Replacing the long-range repulsion in a C₁₂H₁₂ non-Kekulé diradical with one square by a short-range lower bound

The molecule is C₁₂H₁₂, with the SMILES [CH2]C=CC1=C(C=CC=C)C([CH2])=C1. Its 12 carbons, numbered in that order, have one π orbital each, and the 12 bonds are 1–2–…–9, 10–11, 4–12, 5–10 and 10–12. The Hamiltonian is H = −t Σ hᵢⱼ + U Σ nᵢ↑nᵢ↓ + Σ Vᵢⱼ(nᵢ − 1)(nⱼ − 1), where hᵢⱼ = Σσ (c†ᵢσ cⱼσ + h.c.) hops along a bond. Here t = 2.4 eV and U = 11.26 eV. The geometry is idealized as flat, with bonds of 1.4 Å, regular rings, radial bonds from the rings and 120° angles in the chains; 1–2–3–4, 2–3–4–5, 4–5–6–7, 5–6–7–8 and 6–7–8–9 are trans. The last sum has each pair of atoms once. At r Å apart, Vᵢⱼ is Ohno's form U/√(1 + (Ur/14.4)²) rounded to 0.01 eV, which at the shortest distances gives 7.59 eV at 1.40 Å, 6.11 eV at 1.98 Å and 5.25 eV at 2.425 Å.

E₀ is the lowest energy of this finite Pariser–Parr–Pople model with 12 π electrons. How much of the repulsion can a short-range model keep, while staying below it as an operator?

Bounds are rounded outwards (lower ones down, upper ones up), and the uniform repulsion W is rounded down. Errors come from the printed numbers.

Up to one-body terms the repulsion is ½Σᵢⱼ Vᵢⱼnᵢnⱼ, with Vᵢᵢ = U. Some of its rows are:
atom 1: 11.26, 7.59, 5.25, 3.67, 2.79, 2.44, 1.98, 1.76, 1.51, 2.50, 2.03, 3.08
atom 2: 7.59, 11.26, 7.59, 5.25, 3.60, 2.93, 2.32, 1.98, 1.68, 3.24, 2.50, 4.30
atom 3: 5.25, 7.59, 11.26, 7.59, 4.99, 3.98, 2.93, 2.44, 2.00, 3.98, 2.91, 4.99
atom 4: 3.67, 5.25, 7.59, 11.26, 7.59, 4.99, 3.60, 2.79, 2.27, 6.11, 3.98, 7.59
atom 5: 2.79, 3.60, 4.99, 7.59, 11.26, 7.59, 5.25, 3.67, 2.87, 7.59, 4.99, 6.11
atom 6: 2.44, 2.93, 3.98, 4.99, 7.59, 11.26, 7.59, 5.25, 3.67, 4.99, 3.98, 3.98

Put xᵢ = nᵢ − 1, so that Σxᵢ = 0; all eigenvalues below are on such neutral vectors. If V − W is positive semidefinite on them, dropping ½x·(V − W)x can only lower the energy. This is Onsager's argument, and it leaves the repulsion W and a one-body potential. The simpler model's ground state, tried in the full H, also gives an upper bound. A uniform on-site W can be as large as V's least eigenvalue, 1.678 eV, whose charge pattern is (0.02, −0.12, 0.24, −0.48, 0.54, −0.28, 0.10, −0.02, −0.01, −0.44, 0.13, 0.32). With W = 1.67 eV, the dropped term's mean in H's numerical ground state is spread over V's eigenvectors as follows.

eigenvalue v | ⟨x²⟩ along it | ½(v − 1.67)⟨x²⟩
1.678 | 0.6244 | 0.002
2.432 | 0.5959 | 0.227
2.523 | 0.5956 | 0.254
3.111 | 0.5144 | 0.371
3.267 | 0.5167 | 0.413
4.683 | 0.3595 | 0.542
5.273 | 0.3210 | 0.578
7.930 | 0.1892 | 0.592
9.624 | 0.1599 | 0.636
15.952 | 0.0784 | 0.560
20.646 | 0.0432 | 0.410

A small semidefinite program then chooses, for each of three ranges, a W that is positive semidefinite on neutral vectors and makes that mean nearly least, and V − W ⪰ 0 is checked exactly after rounding. The longest-ranged W is not shown. The table has each entry where some W isn't 0.

atom or pair | V | W on-site | W up to one bond
1 | 11.26 | 5.98 | 6.75
2 | 11.26 | 0.53 | 4.45
3 | 11.26 | 3.40 | 3.99
4 | 11.26 | 0.31 | 3.18
5 | 11.26 | 1.67 | 3.41
6 | 11.26 | 2.19 | 3.94
7 | 11.26 | 2.51 | 3.56
8 | 11.26 | 1.54 | 4.60
9 | 11.26 | 4.78 | 6.14
10 | 11.26 | 0.48 | 3.86
11 | 11.26 | 4.88 | 6.38
12 | 11.26 | 3.55 | 4.22
1–2 | 7.59 | 0 | 2.27
2–3 | 7.59 | 0 | 0.87
3–4 | 7.59 | 0 | 1.16
4–5 | 7.59 | 0 | 0.62
4–12 | 7.59 | 0 | 0.94
5–6 | 7.59 | 0 | 1.05
5–10 | 7.59 | 0 | 0.85
6–7 | 7.59 | 0 | 0.79
7–8 | 7.59 | 0 | 0.92
8–9 | 7.59 | 0 | 2.14
10–11 | 7.59 | 0 | 1.91
10–12 | 7.59 | 0 | 0.80

Each interacting model's energy is certified by Barta's inequality in Lieb's cone of spin-reflection-positive states, in about 16 s. The best determinant found, with Sᶻ = 1, gives −22.910 eV, which is 1.398 eV above the last row's upper bound. Errors are measured from that bound, as shares of this correlation energy.

W | largest eigenvalue of V − W | dropped term's mean in H's state | Σ⟨nᵢ↑nᵢ↓⟩ in the simpler model | E₀ ≥ | E₀ ≤ | lower bound's error
none (Hartree) | 20.65 | 7.923 | degenerate | −34.371 | – | 720%
uniform on-site | 18.98 | 4.585 | 2.53 | −29.877 | −22.955 | 398%
on-site | 18.07 | 3.056 | 2.30 | −27.978 | −23.452 | 263%
up to one bond | 13.84 | 1.590 | 2.18 | −26.091 | −24.067 | 128%
up to two bonds | 7.89 | 0.662 | 2.07 | −25.014 | −24.258 | 51%
all of V | 0.00 | 0.000 | 2.00 | −24.309 | −24.308 | –

Cutting V off in the fluctuations x, while keeping the one-body potential, isn't safe. Taking U alone or U and the bonds' Vᵢⱼ as W leaves least eigenvalues of −9.58 and −9.97 eV in V − W, and gives energies of about −14.145 and −30.864 eV, the first of which is above E₀.